A four-state model of the dipole moment μ_y of methanesulfonic acid, bounded by hand

Methanesulfonic acid, CH₄O₃S, has the SMILES CS(=O)(=O)O, whose order numbers its heavy atoms. The conformer taken has these (x, y, z) in Å: C1 (0.37, −0.34, 1.01), S2 (0.11, −0.03, −0.70), O3 (0.15, −1.29, −1.41), O4 (0.93, 1.08, −1.13), O5 (−1.42, 0.49, −0.65), H on C1 (1.37, −0.76, 1.11), H on C1 (0.30, 0.59, 1.57), H on C1 (−0.37, −1.06, 1.36), H on O5 (−1.45, 1.33, −1.15). Take the Coulomb Hamiltonian Ĥ of 8 electrons (42 more are frozen) in 7 orbitals: 22a² 23a² 24a² 25a² of Hartree–Fock (RHF) in cc-pVDZ, and the span of their 3 most occupied MP2 natural virtuals. A is the dipole moment μ_y, Σqy over all charges q, about the centre of nuclear charge (in D).

Keep only the RHF determinant Φ and the normalized parts 23a 25a → 26a 27a of ĤΦ, 23a → 26a of AΦ and 22a 23a → 26a 28a of ĤΦ. In that order, rounding defines a finite model. With rows separated by semicolons, the energy above Φ's, in 0.01 Eh, is
H = [0, 13, 0, 9; 13, 167, 2, 2; 0, 2, 78, 1; 9, 2, 1, 176],
and A = 1.291 + 0.1B, with
B = [0, 0, 23, 0; 0, −7, 23, 0; 23, 23, 2, 13; 0, 0, 13, 19].
Enclose ⟨B⟩ in the lowest eigenvector ψ of H, whose eigenvalue is E₀. Bounds are rounded outwards.

The bounds on s² and 2sΔ, and the second proof's energy U, are rounded up before they are used. Widths and the percentage come from the printed numbers.

Without its first row and column, H has Gershgorin discs that start at 167 − 2 − 2 = 163, 78 − 2 − 1 = 75 and 176 − 2 − 1 = 173. By interlacing, its second eigenvalue is at least β = 75. The discs of B give −57 ≤ B ≤ 61. A trial vector with mean energy U and variance σ² is within an angle of ψ whose sine s obeys s² ≤ σ²/(σ² + (β − U)²). If B has mean b and variance Δ² in it, splitting ψ along and across it gives b − 2sΔ − s²(b + 57) ≤ ⟨B⟩ ≤ b + 2sΔ + s²(61 − b).

Φ itself has U = b = 0, σ² = 13² + 9² = 250 and Δ² = 23² = 529. So s² ≤ 250/(250 + 75²) ≈ 0.0426, 2sΔ ≤ 9.50, and ⟨B⟩ lies in [−12, 13].

First-order perturbation theory gives (1, −13/167, 0/78, −9/176), and 20 times that rounds to v = (20, −2, 0, −1). Then v·v = 405, Hv = (−35, −76, −5, 0) and Bv = (0, 14, 401, −19), so U = −548/405 ≈ −1.3531, σ² = 7026/405 − U² ≈ 15.517, b = −9/405 ≈ −0.022 and Δ² = 161358/405 − b² ≈ 398.4. So s² ≤ 15.517/(15.517 + 76.353²) ≈ 0.00266, 2sΔ ≤ 2.06, and ⟨B⟩ lies in [−2.3, 2.3].

Correcting each entry but the first by its residual over H_ii − U gives (20, −2 + 78.7/168.4, 5/79.4, −1 + 1.4/177.4), and 5 times that rounds to v = (100, −8, 0, −5). Then v·v = 10089, Hv = (−149, −46, −21, 4) and Bv = (0, 56, 2051, −95), so U = −14552/10089 ≈ −1.442363, σ² = 24774/10089 − U² ≈ 0.37513, b = 27/10089 ≈ 0.003 and Δ² = 4218762/10089 − b² ≈ 418.2. So s² ≤ 0.37513/(0.37513 + 76.442²) ≈ 6.42×10⁻⁵, 2sΔ ≤ 0.328, and ⟨B⟩ lies in [−0.33, 0.34].

A second proof needs no gap. If H + λB − L is positive, its mean in ψ gives λ⟨B⟩ ≥ L − E₀ ≥ L − U, with U = −1.4423 from the last v. Each L is just under the lowest eigenvalue of H + λB, found numerically, at the best of 12 round λ of each sign. For λ = 0.02 and L = −1.4448 that matrix is [1.4448, 13, 0.46, 9; 13, 168.3048, 2.46, 2; 0.46, 2.46, 79.4848, 1.26; 9, 2, 1.26, 177.8248]. Eliminating from the last row up, exactly but shown rounded, leaves [0.9893, 12.89878, 0.39623; 12.89878, 168.28231, 2.44583; 0.39623, 2.44583, 79.47587], then [0.98732, 12.88658; 12.88658, 168.20704], and finally 0.98732 − 12.88658²/168.20704 ≈ 6×10⁻⁵. All pivots are positive, so ⟨B⟩ ≥ (−1.4448 + 1.4423)/0.02 = −0.125.

For λ = −0.02 and L = −1.4492 that matrix is [1.4492, 13, −0.46, 9; 13, 168.5892, 1.54, 2; −0.46, 1.54, 79.4092, 0.74; 9, 2, 0.74, 177.0692]. Eliminating from the last row up, exactly but shown rounded, leaves [0.99175, 12.89834, −0.49761; 12.89834, 168.56661, 1.53164; −0.49761, 1.53164, 79.40611], then [0.98863, 12.90794; 12.90794, 168.53707], and finally 0.98863 − 12.90794²/168.53707 ≈ 4×10⁻⁵. All pivots are positive, so ⟨B⟩ ≤ (−1.4492 + 1.4423)/(−0.02) = 0.345.

The second proof's interval is 1.4 times narrower than the first proof's best. Together they put ⟨B⟩ in [−0.125, 0.34], and this model's ⟨A⟩ in [1.2785, 1.325] D. Diagonalization (uncertified) gives E₀ = −1.4448, a second eigenvalue of 77.9 against β = 75, and ⟨B⟩ = 0.111, of whose size the width is 419%. With all ¹A states of these orbitals, ⟨A⟩ would be 1.27; the bounds cover neither the truncation nor the rounding.